Two qubits with antisymmetric exchange, and two modes with rotating-wave and quadrature coupling

With Pauli matrices X, Y, Z and untruncated oscillators a and b, in units of a's quantum,
H = 1.5(Z₁ + Z₂) + 0.25(X₁Z₂ − Z₁X₂) + a†a + 0.5b†b + [(0.5(X₁ + X₂) − 0.5i(Y₁ + Y₂))a† + h.c.] + [0.6iY₁b† + h.c.].
Bound the ground energy E from below, by sums of squares and by constraints on the ground state's moments.

Bounds are rounded outwards (lower ones down, upper ones up). Gaps and percentages come from the printed numbers, unless stated otherwise.

H is real. A Ritz state with up to 12 quanta gives E ≤ −3.22969633, which is S ≈ 0.188 below the uncoupled level at −3.0414. Dropping the squares A†A with A = 0.5(X₁ + X₂) − 0.5i(Y₁ + Y₂) + a and 0.5A†A with A = 1.2iY₁ + b leaves −1.72 + Z₁ + Z₂ − 0.5(X₁X₂ + Y₁Y₂) + 0.25(X₁Z₂ − Z₁X₂), so E ≥ −3.7616, a gap of 2.8 S.

Any other squares A†A may be dropped too, if what remains acts on the qubits alone. Letting A combine a, a†, b, b† and qubit operators of the same symmetry gives −3.2795, closing 91% of that gap. Further terms in A, the best pair first, with the runners-up in brackets:
Z₁b and Z₁b†: −3.2474, 97% closed (in their place, the pair with Z₁Z₂b would reach about −3.2478 and that with Z₁Z₂a −3.2629).
Y₁Y₂b and Y₁Y₂b†: −3.2457, 97% closed (in their place, the pair with Z₁Z₂a would reach about −3.2458 and that with iX₁Y₂b −3.2458).

Pruned and rounded, such a certificate is H = R + Σ Qᵢⱼvᵢ†vⱼ, with Q positive semidefinite and given by its lower triangle:
v = (X₁, iY₁, Z₁, X₂, iY₂, a, a†, b, b†),
Q = [0.519; −0.714, 1.05; 0.068, −0.097, 0.018; 0.101, −0.122, −0.038, 0.335; −0.12, 0.16, 0.037, −0.344, 0.359; 0.469, −0.583, −0.004, 0.496, −0.513, 0.972; 0.031, −0.083, 0.004, 0.004, −0.013, 0, 0.028; −0.17, 0.39, −0.031, 0.018, 0.018, 0.007, −0.105, 0.423; 0.17, −0.21, 0.031, −0.018, 0.018, 0.105, −0.007, 0, 0.077].
Expanding reproduces H's terms with oscillators, for example:
X₁a: 0.469 + 0.031 = 0.5
iY₁a: 0.583 − 0.083 = 0.5
X₂a: 0.496 + 0.004 = 0.5
iY₂a: 0.513 − 0.013 = 0.5
iY₁b: −0.39 − 0.21 = −0.6
a†a: 0.972 + 0.028 = 1
b†b: 0.423 + 0.077 = 0.5
Z₁a: −0.004 + 0.004 = 0
X₁b: −0.17 + 0.17 = 0
Z₁b: −0.031 + 0.031 = 0
What remains is R = −2.386 + 0.194X₁ + 0.072Z₁ + 0.812Z₂ − 0.202X₁X₂ + 0.25X₁Z₂ − 0.32Y₁Y₂ − 0.174Z₁X₂, whose lowest eigenvalue gives E ≥ −3.293. This short version closes 88% of the first gap.

Allowing every A that is linear in the oscillators is the same as minimizing ⟨H⟩ over moments of degree 2 with all ⟨A†A⟩ ≥ 0, and gives −3.2421. An eigenstate also has ⟨[H, O]⟩ = 0, which that optimum violates. Of the most violated cases, these four gain most, with shares from unrounded bounds:
[H, iY₁Z₂b] = 0.6Z₂ − 0.5Z₁b + 3X₁Z₂b − 0.5iY₁Z₂b − i(Y₁X₂ab − Y₁X₂a†b) + Y₁Y₂ab + Y₁Y₂a†b − Z₁Z₂ab − Z₁Z₂a†b has the mean 0.048. Imposed alone, it closes 8.4% of what is left.
[H, iY₁b] = 0.6 + 3X₁b − 0.5iY₁b − 0.5(X₁X₂b + Z₁Z₂b) − Z₁ab − Z₁a†b has the mean −0.029. Imposed alone, it closes 3.7% of what is left.
[H, iZ₁Y₂b] = −0.6iX₁Y₂ + 0.5Z₂b + 3Z₁X₂b − 0.5iZ₁Y₂b − i(X₁Y₂ab − X₁Y₂a†b) + Y₁Y₂ab + Y₁Y₂a†b − Z₁Z₂ab − Z₁Z₂a†b + 1.2i(X₁Y₂b² − X₁Y₂b†b) has the mean 0.044. Imposed alone, it closes 3.0% of what is left.
[H, iY₂b] = 0.6Y₁Y₂ + 3X₂b − 0.5iY₂b + 0.5(X₁X₂b + Z₁Z₂b) − Z₂ab − Z₂a†b has the mean 0.021. Imposed alone, it closes 1.7% of what is left.
A ground state has ⟨O†[H, O]⟩ ≥ 0 as well, since O cannot lower its energy. The cases that limit the fourth moments are
O = a²: ⟨X₁a†²a + X₂a†²a − i(Y₁a†²a + Y₂a†²a) + 2a†²a²⟩ ≤ 0.
O = ab: ⟨0.6iY₁a†b†a + 0.5(X₁a†b†b + X₂a†b†b) − 0.5i(Y₁a†b†b + Y₂a†b†b) + 1.5a†b†ab⟩ ≤ 0.
O = b²: ⟨1.2iY₁b†²b + b†²b²⟩ ≤ 0.

In the table O runs over the products whose commutator fits the degree, and ⟨Oᵢ†[H, Oⱼ]⟩ is a positive matrix.
constraints | moments | lower bound | gap/S | time
degree 2: squares | 125 | −3.2421 | 0.066 | 30 ms
and [H, O] | 125 | −3.23052 | 0.0044 | 40 ms
and O†[H, O] | 125 | −3.23052 | 0.0044 | 70 ms
degree 4: squares alone | 571 | −3.2421 | 0.066 | 0.8 s
and O†[H, O] for O = a², ab, b² | 571 | −3.23048 | 0.0042 | 0.4 s
and [H, O] | 571 | −3.229746 | 2.6e-4 | 0.7 s
and O†[H, O] | 571 | −3.22969638 | 2.7e-7 | 3 s
Squares of degree 4 alone gain nothing, as their quartic terms cannot cancel. The solver's residuals are bounded with the ground state's ‖aᵏψ‖ ≤ 2ᵏ and ‖bᵏψ‖ ≤ 1.2ᵏ, which follow from taking those powers for O. Maximizing ⟨H⟩ under the last row's constraints gives E ≤ −3.2296904 with no trial state.

With ⟨H⟩ held below the Ritz bound, the sixth row encloses these moments of the equal mixture of ground states:
moment | first row's optimum (uncertified) | proved
⟨Z₁⟩ | −0.772 | [−0.800, −0.797]
⟨Z₂⟩ | −0.971 | [−0.9715, −0.9710]
⟨X₁Z₂⟩ | −0.120 | [−0.1249, −0.1241]
⟨Z₁X₂⟩ | 0.110 | [0.1212, 0.1220]
⟨X₁a⟩ | −0.003 | [−0.0071, −0.0066]
⟨iY₁a⟩ | −0.222 | [−0.188, −0.184]
⟨X₂a⟩ | 0.003 | [0.0035, 0.0038]
⟨iY₂a⟩ | −0.076 | [−0.070, −0.068]
⟨iY₁b⟩ | 0.548 | [0.471, 0.477]